Magnetization steps of spins 1/2 on a polyhedron of 7 triangles, 3 quadrilaterals, 3 pentagons and 1 hexagon

All 15 sites have spin s = 1/2. H = Σ J Sᵢ·Sⱼ over 27 bonds:
J = 1 on the path 1–2–…–15, 1–3, 1–10, 2–12, 2–13, 3–5, 4–10, 5–7, 6–9, 7–14, 8–14, 9–11, 11–15, 13–15
Bound the lowest energy E(S) of each total spin. With M the total Sᶻ, which M are provably the ground state's in H − hM?

Bounds on E(S) are rounded outwards (lower ones down, upper ones up). Gaps, steps and percentages come from the printed numbers.

The polarized state has E(15/2) = 27×0.25 = 6.75. A magnon Σ uᵢS⁻ᵢ lowers this by ε if εuᵢ = Σⱼ J sⱼ(uᵢ − uⱼ). Here Σⱼ J sⱼ is 1.5 on {1,4,6,8,12,15} and 2 on {2,3,5,7,9,10,11,13,14}, which leads to ε(ε − 1)(ε − 3/2)(ε − 5/2)(ε − 3)³(ε⁴ − (13/2)ε³ + (29/2)ε² − (51/4)ε + 57/16)² = 0. The largest ε is 3 (3-fold). Magnons are bosons whose hard cores and SᶻSᶻ repulsion (J > 0) only raise the energy, so E(15/2 − k) ≥ 6.75 − 3k, and ε is the saturation field. A mode with this ε has u = 1 on {2,5,14} and −1 on {3,7,13}, and 0 elsewhere.

For S = 5/2, split H − 2M into solvable pieces, whose minima add up to a lower bound. S(A) sums the spins on the sites A, and a ⊗ b → c gives the sizes of two spins and of their sum. M′ is a piece's own M:
  S₁·S₁₀ − M′ is least at 1/2 ⊗ 1/2 → 0: −0.75 − 1×0 = −0.75; likewise S₄·S₁₀, S₆·S₉, S₈·S₉, S₁₁·S₁₂ and S₁₁·S₁₅
  0.5 S(1,2,3)² − M′ is least at spin 1/2: 0.5×0.75 − 1×(1/2) = −0.125; likewise S(2,12,13)², S(3,4,5)², S(5,6,7)², S(7,8,14)² and S(13,14,15)²
  0.5 S(9,10,11)² is least at spin 1/2: 0.5×0.75 = 0.375
The pieces' fields total 2×1 = 2 on every site. Subtract the squares' s(s+1) terms, 7.875. The sum is −6×0.75 − 6×0.125 + 0.375 − 7.875 = −12.75, so at M = S, E(S) ≥ −12.75 + 2S.

A moment bound minimizes ⟨H⟩ requiring only ⟨O†O⟩ ≥ 0 for spin polynomials O of a given degree, and that S² acts as S(S+1) in the moments used. From degree 2 it also uses two facts about a sector's lowest state: ⟨[H, Sᵢ·Sⱼ×Sₖ]⟩ = 0, and ⟨[O, [H, O]]⟩ ≥ 0 for O = Σ c Sᵢ·Sⱼ. At S = 5/2 the sizes are 22 (<0.1 s) and 736 (2 s) moments. Certified bounds on E(S), with the pieces retuned for each S:
S | multiplets | magnons ≥ | pieces ≥ | degree 1 ≥ | degree 2 ≥ | trial ≤
13/2 | 14 | 3.750 | 3.750 | −3.415 | 3.573 | 3.750
11/2 | 90 | 0.750 | 0.750 | −5.894 | 0.517 | 0.837
9/2 | 350 | −2.250 | −2.250 | −7.958 | −2.192 | −1.747
7/2 | 910 | −5.250 | −5.250 | −9.591 | −4.324 | −3.882
5/2 | 1638 | −8.250 | −7.750 | −10.780 | −5.885 | −5.376
3/2 | 2002 | −11.250 | −8.250 | −11.613 | −6.898 | −6.616
1/2 | 1430 | −14.250 | −8.250 | −12.110 | −7.296 | −6.930

Relative to the spectrum's width, about 6.75 + 6.93 = 13.68, the worst gaps to the trial energies are 54% for magnons (at S = 1/2), 17% for pieces (at S = 5/2), 52% for degree 1 (at S = 13/2) and 3.7% for degree 2 (at S = 5/2).

M = S is lowest wherever its trial energy − hS is below the lower bound − hS′ of every other spin S′. That proves these steps below saturation:
  M = 1/2 between h = 0 and −6.898 + 6.93 = 0.032
  M = 3/2 between h = −6.616 + 7.296 = 0.68 and −5.885 + 6.616 = 0.731
The widest of these, at 1/5 of the full M, spans 1.7% of the saturation field. The table leaves M = 5/2, 7/2, 9/2, 11/2 and 13/2 undecided.